Driven two-mode Jaynes–Cummings model: lowest level of a sector

A doublet (σz = ±1, σ₊ = σ₋† = |↑⟩⟨↓|) couples to untruncated oscillators a and b. In units of a's quantum,
H = a†a + b†b + σz + 0.6(abσ₊ + a†b†σ₋) + (σ₊ + σ₋).
Enclose the lowest energy E among the states that H connects to |0,0,↓⟩ (no quanta in a, none in b).

Bounds are rounded outwards (lower ones down, upper ones up). Gaps, misses and percentage errors come from the printed numbers.

abσ₊ annihilates |0,0,↓⟩, and σ₊ and a†b†σ₋ alternately generate |0,0,↓⟩, |0,0,↑⟩, |1,1,↓⟩, |1,1,↑⟩, |2,2,↓⟩, …. In this chain d(n) = ⟨n|H|n⟩ and β(n) = ⟨n−1|H|n⟩², counting sites from 0.
|j,j,↓⟩: d(2j) = j + j − 1 = 2j − 1, β(2j) = 0.36j².
|j,j,↑⟩: d(2j+1) = j + j + 1 = 2j + 1, β(2j+1) = 1.
Thus d = −1, 1, 1, 3, 3, 5, 5, 7, … and β = 0, 1, 0.36, 1, 1.44, 1, 3.24, 1, ….

For any weight q > 0, a link can lower the energy by at most qψ(n)² + (β/q)ψ(n−1)², by a completed square. So H ≥ diag R, with R(n) = d(n) − q(n) − β(n+1)/q(n+1) and q(0) = 0. The weights q(2j) = 2j and q(2j+1) = 2 give
R(2j) = 2j − 1 − 2j − 0.5 = −1.5,
R(2j+1) = 2j + 1 − 2 − 0.18(j+1) = 1.82j − 1.18.
So R = −1.5, −1.18, −1.5, 0.64, −1.5, … and E ≥ R(0) = −1.5.

Now keep sites 0 to 4 exact. For the tail, q(2j) = 1.6j and q(2j+1) = 3.2 give
R(2j) = 2j − 1 − 1.6j − 0.3125 = 0.4j − 1.3125,
R(2j+1) = 2j + 1 − 3.2 − 0.225(j+1) = 1.775j − 2.425.
Beyond site 4, R(n) ≥ R(6) = −0.1125 ≥ x = −1.441, so there the pivots of H − x, eliminated inwards by p(n) = d(n) − x − β(n+1)/p(n+1), are at least q(n). From q(5) = 3.2, rounding down:
p(4): 4.441 − 1/3.2 → 4.128
p(3): 4.441 − 1.44/4.128 → 4.092
p(2): 2.441 − 1/4.092 → 2.196
p(1): 2.441 − 0.36/2.196 → 2.277
p(0): 0.441 − 1/2.277 → 0.001
All are positive, so E ≥ −1.441. The state ψ = (50, −22, 6, −1) has Σψ² = 3021 and Σdψ² = −2500 + 484 + 36 + 3 = −1977, and the links subtract 2(1100√1 + 132√0.36 + 6√1) ≥ 2370.4, so ⟨H⟩ ≤ (−1977 − 2370.4)/3021 ≤ −1.439.

The coupling lowers the level by S = d(0) − E ≈ 0.439. Each row is a separate certificate, whose pivots keep more digits than the worked ones.
last site kept | lower (pivots) | upper (chain cut there) | gap/S | time
1 | −1.450 | −1.414 | 0.082 | 3 ms
2 | −1.4404 | −1.4368 | 0.0082 | 2 ms
3 | −1.43955 | −1.43924 | 7.1e-4 | 2 ms
4 | −1.439472 | −1.439453 | 4.3e-5 | 3 ms
5 | −1.4394631 | −1.4394620 | 2.5e-6 | 3 ms
6 | −1.439462789 | −1.439462747 | 9.6e-8 | 3 ms

The bound −1.5 misses by 14% of S, of which 87% is ⟨R⟩ − R(0) and 13% the dropped squares. Uncertified, ⟨a†a⟩ ≈ 0.0128, ⟨b†b⟩ ≈ 0.0128 and ⟨σz⟩ ≈ −0.679.

Second-order perturbation theory about site 0 gives −1 − 1/2 ≈ −1.500, which is too low by 14% of S. Fourth order adds (1/2²)(1/2 − 0.36/2) ≈ 0.080, and the sum, −1.420, is too high by 4.4% of S.

With the couplings scaled by λ, new round weights, and the miss and S taken from each row's upper bound:
λ | bound from the least R | E | its miss/S
0.25 | −1.031250 | [−1.030944, −1.030943] | 0.99%
0.5 | −1.12500 | [−1.12039, −1.12038] | 3.8%
1.5 | −1.9050 | [−1.8858, −1.8857] | 2.2%
2 | −2.600 | [−2.415, −2.414] | 13%
3 | −4.000 | [−3.694, −3.693] | 11%